Lower bounds from smaller clusters, for charges (+5, −1, −1, −1, −2) of masses (∞, 10, 1.5, 1, 1)

Five point charges move in continuous three-dimensional space, with H = Σ pᵢ²/2mᵢ + Σᵢ<ⱼ qᵢqⱼ/rᵢⱼ and ħ = 1. Particles 1 to 5 have charges +5, −1, −1, −1, −2 and masses ∞, 10, 1.5, 1, 1. E is the bottom of the spectrum. Labels such as 12 name groups of particles. Bound E by splitting H.

Bounds are rounded outwards (lower ones down, upper ones up). Gaps, and percentages of them, come from the printed numbers.

If H is split into pieces, E is at least the sum of their ground energies. An attraction −g/r with kinetic energy νk²/2, where the momentum k is conjugate to the separation, has the ground energy −g²/(2ν). An isolated pair has ν = 1/mᵢ + 1/mⱼ:
attracting pairs | g | ν | energy alone
12 | 5 | 0.1 | −125
13 | 5 | 2/3 | −18.75
14 | 5 | 1 | −12.5
15 | 10 | 1 | −50

Drop the repulsions (23, 24, 25, 34, 35, 45) and divide each particle's kinetic energy equally among its attractions. Rounded down, the pairs get ν₁₂ = 0.1; ν₁₃ = 2/3; ν₁₄ = ν₁₅ = 1, so E ≥ −½[25/0.1 + 25/(2/3) + 25/1 + 100/1] = −206.25. Letting each k mix in the other particles' momenta was found to gain under 2%.

A triple can also keep part of a repulsion. Each takes a positive part of the kinetic form, which fixes its three ν (rounded here, with their shares of the isolated values; the rest of each is spent in triples that lack that pair). Its energy is at least inf (hφ)/φ for its Hamiltonian h and any φ > 0 (Barta). Here log φ is a polynomial of 255 terms in compactified distances, and Bernstein expansions verify the infimum. With optimized shares:
123: potential −1.9/r₁₂ − 1.3/r₁₃ + 1/r₂₃, with ν₁₂ = 0.03815 (38%), ν₁₃ = 0.08415 (13%), ν₂₃ = 0.11589 (15%). Its pair 12 alone would have −47.31, and the triple is above −48.031.
124: potential −0.5/r₁₂ − 1.05/r₁₄ + 1/r₂₄, with ν₁₂ = 0.01004 (10%), ν₁₄ = 0.04418 (4.4%), ν₂₄ = 0.05495 (5.0%). Its pair 14 alone would have −12.48, and the triple is above −12.586.
125: potential −2.6/r₁₂ − 4.2/r₁₅ + 2/r₂₅, with ν₁₂ = 0.05181 (52%), ν₁₅ = 0.31042 (31%), ν₂₅ = 0.35277 (32%). Its pair 12 alone would have −65.24, and the triple is above −73.862.
134: potential −0.75/r₁₃ − 1.45/r₁₄ + 1/r₃₄, with ν₁₃ = 0.1440 (22%), ν₁₄ = 0.4437 (44%), ν₃₄ = 0.5043 (30%). Its pair 14 alone would have −2.369, and the triple is above −2.383.
135: potential −2.95/r₁₃ − 3.6/r₁₅ + 2/r₃₅, with ν₁₃ = 0.4364 (65%), ν₁₅ = 0.4215 (42%), ν₃₅ = 0.7822 (47%). Its pair 15 alone would have −15.37, and the triple is above −17.505.
145: potential −2.5/r₁₄ − 2.2/r₁₅ + 2/r₄₅, with ν₁₄ = 0.5069 (51%), ν₁₅ = 0.2677 (27%), ν₄₅ = 0.6683 (33%). Its pair 15 alone would have −9.040, and the triple is above −9.502.
So E ≥ −48.031 − 12.586 − 73.862 − 2.383 − 17.505 − 9.502 ≥ −163.87.

From above, 300 correlated Gaussians give E ≤ −162.96, in ball arithmetic. Relative to that energy:
pieces | E ≥ | gap | seconds
pairs, equal shares | −206.25 | 27% | –
triples | −163.87 | 0.56% | 94
Thus −163.87 ≤ E ≤ −162.96, from the row for triples. Triples close 98% of the gap that pairs leave.

The rest is uncertified. The triples' own trial energies add up to −163.30, so up to about 63% of their gap comes from bounding them, and the rest from the splitting. With the repulsions dropped, the best triples would give about −206. In the Gaussian state the repulsion is 4.23 (23), 1.77 (24), 15.0 (25), 1.38 (34), 6.34 (35) and 3.18 (45), or 74% of the pairs' gap of 43.29. Each triple's mean in that state exceeds its bound. The last column is the loss, relative to |E|, of the best splitting without that triple and its copies.
triple | mean | excess, over all copies | loss without it
123 | −47.872 | 0.159 | 3.1%
124 | −12.477 | 0.109 | 1.6%
125 | −73.566 | 0.296 | 10%
134 | −2.304 | 0.079 | 0.99%
135 | −17.358 | 0.147 | 4.5%
145 | −9.388 | 0.114 | 2.9%

The relaxations' optimal ⟨1/r⟩, beside the Gaussian state's:
pairs | coupling | triples' optimum | Gaussians
12 | −5 | 50 | 49.8
13 | −5 | 4.3 | 4.32
14 | −5 | 1.9 | 1.78
15 | −10 | 7.8 | 7.86
23 | +1 | 4.2 | 4.23
24 | +1 | 1.9 | 1.77
25 | +2 | 7.4 | 7.50
34 | +1 | 1.3 | 1.38
35 | +2 | 3.1 | 3.17
45 | +2 | 1.6 | 1.59